The saturation field of a Heisenberg magnet on a graph of five sites and six bonds

Site i has spin sᵢ and spin vector Sᵢ (ħ = 1). When −BΣᵢ Sᵢᶻ is added, the fully polarized state is a ground state exactly when B ≥ B*. Enclose B* for
  (a) H = S₁·S₂ + S₁·S₃ + S₂·S₃ + S₂·S₄ + S₃·S₄ + S₃·S₅, with spin 1 on sites 1, 2 and 4; 3/2 on site 3; 2 on site 5
  (b) H = S₁·S₂ + S₁·S₃ + S₂·S₃ + S₂·S₄ + S₃·S₄ + S₃·S₅, with all spins 1
  (c) H = S₁·S₂ + 2S₁·S₃ + S₂·S₃ + S₂·S₄ + 2S₃·S₄ + 2S₃·S₅, with spin 1/2 on sites 1, 3 and 4; 3/2 on sites 2 and 5

Bounds are rounded outwards (lower ones down, upper ones up). Percentages come from the rounded numbers as printed.

(a) Put nᵢ = sᵢ − Sᵢᶻ ≥ 0 and let J be the couplings. Counted from the polarized state, the energy is Σ Jnᵢnⱼ + Σ (B − Σⱼ Jsⱼ)nᵢ plus the transverse exchange. With |A|² = A†A, that exchange is the cross part of W/2, where
  W = (1/10)|2S₃⁺ + 5S₅⁺|² + (1/4)|4S₁⁺ + S₂⁺ + S₃⁺|² + (1/4)|S₂⁺ + S₃⁺ + 4S₄⁺|² + (1/10)|5S₂⁺ + S₃⁺|².
The rest of W is Σ κᵢSᵢ⁻Sᵢ⁺, and Sᵢ⁻Sᵢ⁺ = nᵢ(2sᵢ + 1 − nᵢ) ≤ 2sᵢnᵢ. Both W and Σ Jnᵢnⱼ are nonnegative and can be dropped. So no number of flips lowers the energy once B ≥ Σⱼ Jsⱼ + κᵢsᵢ at every site:
site | Σⱼ Jsⱼ | κᵢ | field
1 | 5/2 | 4 | 13/2
2 | 7/2 | 1/4 + 1/4 + 5/2 = 3 | 13/2
3 | 5 | 2/5 + 1/4 + 1/4 + 1/10 = 1 | 13/2
4 | 5/2 | 4 | 13/2
5 | 3/2 | 5/2 | 13/2
So B* ≤ 13/2.

One magnon, made by Σ uᵢSᵢ⁻, lowers the energy if B < Σ Jsᵢsⱼ(uᵢ − uⱼ)²/Σ sᵢuᵢ². With u = (−2, −2, 7, −2, −2),
  B* ≥ [(15/2)·9²]/[5·2² + (3/2)·7²] = 1215/187 ≥ 6.4973.

Hence 6.4973 ≤ B* ≤ 6.5, a gap of 0.042% of the lower bound. Numerically (uncertified) B* ≈ 6.50000, so the lower bound has all of the slack.

(b) Now
  W = (1/4)|S₃⁺ + 4S₅⁺|² + (1/3)|3S₁⁺ + S₂⁺ + S₃⁺|² + (1/3)|S₂⁺ + S₃⁺ + 3S₄⁺|² + (1/12)|4S₂⁺ + S₃⁺|².
It is enough that B reach these fields:
site | Σⱼ Jsⱼ | κᵢ | field
1 | 2 | 3 | 5
2 | 3 | 1/3 + 1/3 + 4/3 = 2 | 5
3 | 4 | 1/4 + 1/3 + 1/3 + 1/12 = 1 | 5
4 | 2 | 3 | 5
5 | 1 | 4 | 5
So B* ≤ 5.

With u = (−1, −1, 4, −1, −1),
  B* ≥ [4·5²]/[4·1² + 4²] = 5. The bounds meet, so B* = 5.

(c) Now
  W = (1/39)|6S₃⁺ + 13S₅⁺|² + (1/10)|10S₁⁺ + S₂⁺ + 2S₃⁺|² + (1/10)|S₂⁺ + 2S₃⁺ + 10S₄⁺|² + (1/130)|13S₂⁺ + 6S₃⁺|² + (5/2)|S₂⁺|².
It is enough that B reach these fields:
site | Σⱼ Jsⱼ | κᵢ | field
1 | 5/2 | 10 | 15/2
2 | 3/2 | 1/10 + 1/10 + 13/10 + 5/2 = 4 | 15/2
3 | 13/2 | 12/13 + 2/5 + 2/5 + 18/65 = 2 | 15/2
4 | 5/2 | 10 | 15/2
5 | 1 | 13/3 | 15/2
So B* ≤ 15/2.

With u = (−1, 0, 6, −1, −1),
  B* ≥ [(3/2)·1² + (5/2)·7² + (3/4)·6²]/[(5/2)·1² + (1/2)·6²] = 302/41 ≥ 7.3658.

Hence 7.3658 ≤ B* ≤ 7.5, a gap of 1.8% of the lower bound. Numerically B* ≈ 7.4207, so the upper bound has 59% of the slack.